Ground state of 10 particles with the Yukawa repulsion exp(−2r)/r on a prolate spheroid

10 identical classical particles lie on the spheroid ρ² + (z/1.5)² = 1 (ρ is the distance from the z axis). Each of the 45 pairs adds v = exp(−2r)/r, with r the straight-line distance. Enclose the lowest energy E₀ over all configurations.

Bounds, including the cost of any other n, are rounded outwards (lower ones down, upper ones up). Gaps come from the printed bounds.

The tangent in r² at r = 2.24 gives v ≥ 0.018922 − 0.002763r² (rounded outwards). All points lie in a ball of squared radius 2.25, so Σ_pairs r² ≤ 225, and E₀ ≥ 0.22. A regular 10-gon at ρ = 1 has the distances 0.618, 1.176, 1.618, 1.902, 2. Unrounded, they give v = 0.470, 0.0810, 0.0243, 0.0117, 0.00916, so E₀ ≤ 5.92.

The best of 600 numerical descents (point group D4d), with its particles grouped by place on the meridian, and with distances and energies from the unrounded positions:
particles | ρ | z | azimuths φ (°) | nearest r | Σv within
1 | 0 | 1.5 | – | 1.29 | 0
4 | 0.918 | 0.594 | 0 90 180 270 | 1.29 | 0.257218
4 | 0.918 | −0.594 | 45 135 225 315 | 1.29 | 0.257218
1 | 0 | −1.5 | – | 1.29 | 0
Pairs between rows add 0.235247 (1 with 2), 0.018051 (1 with 3), 0.000826 (1 with 4), 0.427160 (2 with 3), 0.018051 (2 with 4), 0.235247 (3 with 4). The total, verified and rounded up, gives E₀ ≤ 1.44902.

Let K(x, x′) = Σ_m K_m(s, s′) cos m(φ − φ′), s being the place on the meridian. If each K_m is a positive semidefinite form in a few functions of s, then Σ_ij K, with i = j included, is a sum of squares. Subtracting it and sharing the one-body terms among the pairs gives E₀ ≥ 45 min [v − 2K(x, x′) + W(x) + W(x′)] with W = −K(x, x)/9. With functions adapted to the trial configuration above, a semidefinite program picks K at sampled positions, and the minimum is then bounded rigorously on small cells that cover all positions. Its dual, the relaxed optimum, is a pair distribution that no configuration need have. The table gives its (uncertified) particle count and mean z in zones cut midway between the rows above. Gaps are relative to 10a|v′(a)| = 2.10, with a = 1.29 the median nearest distance.
functions for m = 0, 1, … | relaxed optimum | lower bound | gap | seconds
4 2 | 1.39 at 1.48, 3.65 at 0.44, 3.59 at −0.45, 1.37 at −1.48 | 0.959 | 23% | 6.4
5 3 1 | 0.54 at 1.47, 4.48 at 0.68, 4.46 at −0.69, 0.52 at −1.47 | 1.270 | 8.5% | 7.8
7 4 3 2 1 | 0.98 at 1.5, 4.03 at 0.6, 4.01 at −0.6, 0.98 at −1.5 | 1.44657 | 0.12% | 9.7
9 7 6 4 3 2 | 1 at 1.5, 4 at 0.59, 4 at −0.59, 1 at −1.5 | 1.44797 | 0.050% | 10

A harmonic costs nothing on a thin ring where its own sum vanishes. On the trial's first row of 4, the unrounded angles give Σ_ij cos m(φ − φ′) = 0, 0, 0, 16, 0 for m = 1 to 5. Most of the best kernel's gap of 0.00105 is lost in passing from sampled positions to whole cells.

The number n of particles with |z| < 1.5 cos(7π/32) ≈ 1.16 is 8 in the trial and 8 in the best kernel's relaxed optimum. Once n is fixed, pairs with two, one or no particles there can have separate minima. For n = 8 a new kernel gives 28 × 0.03227097 + 16 × 0.03215658 + 1 × 0.03006576 ≥ 1.44815. One more kernel is made for n = 0 to 7 together and one for n = 9 to 10 together (27 s in all), and each n takes the best bound from any kernel, the earlier ones included:
n | E, at least
0 to 5 | 1.48236
6 | 1.47118
7 | 1.45920
8 | 1.44815
9 | 1.47061
10 | 1.47857
Every ground state thus has n = 8, and any other n costs at least 0.01 more. In all, 1.44815 ≤ E₀ ≤ 1.44902, a gap of 0.041% against the tangent's 59%.